The equation of state of the two-orbital Kanamori model on the chain

Spin-½ electrons move on an infinite one-dimensional lattice. Each site i also has a second orbital, labelled i′. The bonds are j–(j+1). Each site has two bonds.

  H = Σ_bonds [−t T_ij − t′ T_i′j′] + Σ_sites [U d_i + U₂ d_i′ + U′ n_i n_i′ − J_H(2 S_i·S_i′ + (1/2) n_i n_i′ − P_ii′)],

with T_ij = Σ_σ (c†_iσ c_jσ + h.c.), n_i = n_i↑ + n_i↓, d_i = n_i↑ n_i↓, S_i the spin at i and P_ij = c†_i↑ c†_i↓ c_j↓ c_j↑ + h.c. Here t = 1, t′ = 1, U = 8, U₂ = 8, U′ = 6.4 and J_H = 0.8. Let e(n) be the ground-state energy per site at n electrons per site. What do bounds on it prove about the chemical potential, the charge gap at n = 3 and phase separation?

Bounds are rounded outwards (lower ones down, upper ones up), and the lines' intercepts down; a tiny safety margin can shift even round values. Percentages come from the printed numbers.

Lower bounds come from Anderson's argument. In a symmetry-averaged state equivalent terms have equal means, so one cell of H − μ Σ (n_i + n_i′) has the same mean as any cluster operator h with the same total coefficient for each type of term. That mean is at least the lowest level of h over all particle numbers. The coefficients are optimized on the sites 0 1, and then on 0 1 2 3, there with T_ij and S_i·S_j allowed on further pairs, in 7 s a point. Upper bounds are from matrix-product states of bond dimension up to 56. The gap between the two is given relative to the energy that the upper bound gains over uncorrelated sites, filled at random so as to minimize just the on-site terms.

At n = 3, with sites numbered from 1 as listed, the coefficients on two sites, at μ = 20, round to
  h = −T_12 − T_1′2′ + 0.8(P_11′ + P_22′)/2 − 1.6(S_1·S_1′ + S_2·S_2′)/2 + 8(d_1 + d_2)/2 + 8(d_1′ + d_2′)/2 + 6(n_1 n_1′ + n_2 n_2′)/2 − 20(n_1 + n_2)/2 − 20(n_1′ + n_2′)/2.
With 0, 1, 2, … electrons the lowest levels are about 0.00, −11.00, −21.04, −29.09, −35.92, −39.09, −41.041, −41.000, −40.00. The proved minimum gives e ≥ −41.0414 + 20 × 3 ≥ 18.958.

The table's other lower bounds, including all those on 4 sites, come from separate certificates that are not shown. Unless stated otherwise, what follows uses the better lower bound in each row. Each certificate holds at every density, as a line of slope μ below e(n).
n | lower bound, 2 sites | lower bound, 4 sites | upper bound | uncorrelated sites | gap | the better bound's line
1/2 | −1.001 | −0.829 | −0.746 | 0 | 11% | −0.558 − 0.542n
1 | −1.042 | −0.670 | −0.536 | 0 | 25% | −3.167 + 2.497n
3/2 | 0.908 | 1.480 | 1.681 | 2.800 | 18% | −7.424 + 5.936n
2 | 4.083 | 4.971 | 5.041 | 5.600 | 13% | −15.525 + 10.248n
7/3 | 8.633 | 9.200 | 9.377 | 10.400 | 17% | −22.303 + 13.501n
5/2 | 10.908 | 11.480 | 11.680 | 12.800 | 18% | −24.665 + 14.458n
3 | 18.958 | 19.330 | 19.464 | 20.000 | 25% | −32.906 + 17.412n
10/3 | 25.652 | 25.784 | 25.869 | 26.667 | 11% | −41.55 + 20.2n
7/2 | 28.999 | 29.171 | 29.254 | 30.000 | 11% | −44.553 + 21.064n
Exactly, e(0) = 0 and e(4) = 40.

Since e is convex, its slopes on either side of n lie between those of any chords to a lower and a higher density. The best chords give:
  n = 1/2: μ ≥ (−0.829 − 0)/0.5 ≥ −1.66 and μ ≤ (−0.536 + 0.829)/0.5 ≤ 0.59
  n = 1: μ ≥ (−0.670 + 0.746)/0.5 ≥ 0.15 and μ ≤ (1.681 + 0.670)/0.5 ≤ 4.71
  n = 3/2: μ ≥ (1.480 + 0.536)/0.5 ≥ 4.03 and μ ≤ (5.041 − 1.480)/0.5 ≤ 7.13
  n = 2: μ ≥ (4.971 − 1.681)/0.5 ≥ 6.58 and μ ≤ (9.377 − 4.971)/(1/3) ≤ 13.22
  n = 7/3: μ ≥ (9.200 − 5.041)/(1/3) ≥ 12.47 and μ ≤ (11.680 − 9.200)/(1/6) ≤ 14.88
  n = 5/2: μ ≥ (11.480 − 5.041)/0.5 ≥ 12.87 and μ ≤ (19.464 − 11.480)/0.5 ≤ 15.97
  n = 3: μ ≥ (19.330 − 11.680)/0.5 ≥ 15.30 and μ ≤ (25.869 − 19.330)/(1/3) ≤ 19.62
  n = 10/3: μ ≥ (25.784 − 19.464)/(1/3) ≥ 18.96 and μ ≤ (29.254 − 25.784)/(1/6) ≤ 20.82
  n = 7/2: μ ≥ (29.171 − 25.869)/(1/6) ≥ 19.81 and μ ≤ (40 − 29.171)/0.5 ≤ 21.66
The charge gap at n = 3, the jump of the slope, is at most 19.62 − 15.30 = 4.32. Chords cannot show that it is positive.

If two densities coexist, e is linear between them. That rules out these pairs, and any that enclose them:
  0 and 1: mixed with weights 1/2 and 1/2, they have energy at least −0.335, but e(1/2) ≤ −0.746;
  1/2 and 3/2: mixed with weights 1/2 and 1/2, they have energy at least 0.325, but e(1) ≤ −0.536;
  1 and 2: mixed with weights 1/2 and 1/2, they have energy at least 2.150, but e(3/2) ≤ 1.681;
  3/2 and 7/3: mixed with weights 2/5 and 3/5, they have energy at least 6.112, but e(2) ≤ 5.041;
  7/3 and 3: mixed with weights 3/4 and 1/4, they have energy at least 11.732, but e(5/2) ≤ 11.680;
  5/2 and 10/3: mixed with weights 2/5 and 3/5, they have energy at least 20.062, but e(3) ≤ 19.464;
  3 and 7/2: mixed with weights 1/3 and 2/3, they have energy at least 25.890, but e(10/3) ≤ 25.869;
  10/3 and 4: mixed with weights 3/4 and 1/4, they have energy at least 29.338, but e(7/2) ≤ 29.254.

At a given μ the density minimizes e − μn. A line a + sn and a trial value Φ of e − μn then require a + (s − μ)n ≤ Φ.
  At μ = 4 the state with n = 1 reaches −4.536, so n ≥ (−4.536 + 3.167)/(2.497 − 4) ≥ 0.91 and n ≤ (−4.536 + 7.424)/(5.936 − 4) ≤ 1.50.
  At μ = 8 the state with n = 2 reaches −10.959, so n ≥ (−10.959 + 7.424)/(5.936 − 8) ≥ 1.71 and n ≤ (−10.959 + 15.525)/(10.248 − 8) ≤ 2.04.
  At μ = 12.5 the state with n = 2 reaches −19.959, so n ≥ (−19.959 + 15.525)/(10.248 − 12.5) ≥ 1.96 and n ≤ (−19.959 + 22.303)/(13.501 − 12.5) ≤ 2.35.
  At μ = 16.5 the state with n = 3 reaches −30.036, so n ≥ (−30.036 + 24.665)/(14.458 − 16.5) ≥ 2.63 and n ≤ (−30.036 + 41.550)/(20.2 − 16.5) ≤ 3.12.